Lower bounds from spin-reflection positivity for m-xylylene in the Hubbard model

The molecule is C₈H₈, with the SMILES [CH2]c1cccc([CH2])c1. Its eight carbons, numbered in that order, have one π orbital each, and the eight bonds are 1–2–…–7, 2–8 and 6–8. The Hamiltonian is H = −t Σ hᵢⱼ + U Σ nᵢ↑nᵢ↓, where hᵢⱼ = Σσ (c†ᵢσ cⱼσ + h.c.) hops along a bond. Here t = 1 and U = 2, so energies are in units of t.

E(M) is the lowest energy of this finite lattice model with eight π electrons and Sᶻ = M, that is, with total spin at least M. We certify these energies and the spin gap.

Bounds are rounded outwards (lower ones down, upper ones up), unless marked ≈. Differences and percentages come from the printed numbers.

Atoms 1, 3, 5, 7 and 8 form one sublattice, against three in the other, and we start from half the difference, M = 1. Exchange particles and holes for the down spins, with a sign on one sublattice. A state becomes a 56×56 matrix W, indexed by the occupations a of five up electrons and b of five down holes. H acts as L(W) = TW + WT + D∘W, where T is the spinless hopping, ∘ multiplies entries, and D(a, b) = 10 − 2a·b. The cross term is minus a Gram matrix.

Replacing a Hermitian W by |W| can't raise that term and changes no other, so some lowest state has W₀ ⪰ 0 (Lieb). If W ≻ 0 and L(W) ⪰ eW, then E(1) tr(W₀W) = tr(W₀L(W)) ≥ e tr(W₀W). This matrix form of Barta's bound needs only 56×56 factorizations for 3,136 amplitudes. The Hückel levels are ±2.175, ±1.414, ±1.126 and 0 (twice). W = 1 has L(W) = 2T, so the lowest five give e ≈ 2×(−4.715) = −9.430. The best determinant found gives −6.05092 and a converged Lanczos vector −6.41374. Errors below are measured from the latter, as shares of the correlation energy between the two, 0.36282.

The matrix exp(−βT) is a projected spin-density-wave state, and multiplying its entries by exp(−gD), a Gutzwiller factor, keeps it positive. With tr W² = 1 and δ = 10⁻⁷ added to the diagonal, the largest e and the Rayleigh quotient bracket E(1) (a dash is below −100):

β | g = 0 | g = 0.05 | g = 0.1 | g = 0.2 | g = 0.3
0.3 | [−7.6, −3.9] | [−7.7, −3.6] | [−7.8, −3.4] | [−8.0, −2.9] | [−8.2, −2.5]
0.5 | [−6.98, −5.1] | [−7.08, −4.9] | [−7.20, −4.7] | [−7.5, −4.2] | [−7.7, −3.7]
0.7 | [−15.4, −5.68] | [−7.09, −5.61] | [−6.87, −5.49] | [−7.10, −5.1] | [−7.34, −4.6]
1.5 | [–, −6.01] | [−33, −6.17] | [−13.2, −6.26] | [−6.81, −6.24] | [−6.90, −5.98]
3 | [–, −5.92] | [−47, −6.12] | [−22, −6.26] | [−15.2, −6.360] | [−12.9, −6.20]
10 | [–, −5.88] | [–, −6.09] | [−94, −6.24] | [−85, −6.347] | [−75, −6.20]

The best lower bound here, at β = 1.5 and g = 0.2, errs by 109%, and the best upper bound, at β = 3 and g = 0.2, by 15%. The latter state's own lower bound is worse than that of W = 1. Lanczos vectors grown from W = 1 needn't be positive, so δ is tuned for their lower bounds.

steps | least eigenvalue of W | δ | E(1) ≥ | error | E(1) ≤ | error
4 | −0.04 | 0.1 | −7.05 | 175% | −5.503 | 251%
8 | −0.005 | 0.1 | −6.85 | 120% | −6.391 | 6.3%
12 | −2×10⁻⁵ | 0.01 | −6.62 | 57% | −6.41337 | 0.10%
16 | 2×10⁻⁴ | 3×10⁻⁴ | −6.449 | 9.7% | −6.41373 | 0.0028%

After 51 Lanczos steps, W's eigenvalues begin 0.956, 0.162, 0.119, 0.110 and 0.102. With δ = 10⁻⁷ it proves −6.41376 ≤ E(1) ≤ −6.41374, in 0.04 s. Other sectors go the same way.

M | size of W | free electrons | E(M) ≥ | E(M) ≤ | E(M) − E(M − 1)
0 | 70 | −9.430 | −6.4138 | −6.4137 | –
1 | 56 | −9.430 | −6.4138 | −6.4137 | [−0.0001, 0.0001]
2 | 28 | −7.178 | −4.8691 | −4.8690 | [1.5446, 1.5448]
3 | 8 | −4.350 | −2.8603 | −2.8602 | [2.0087, 2.0089]
4 | 1 | 0.000 | 0.0000 | 0.0000 | [2.8602, 2.8603]

So E(1) belongs to a triplet, no state lies more than 0.0001 below it, and the lowest state of higher spin is 1.5446 to 1.5448 above it, against 2.252 for free electrons.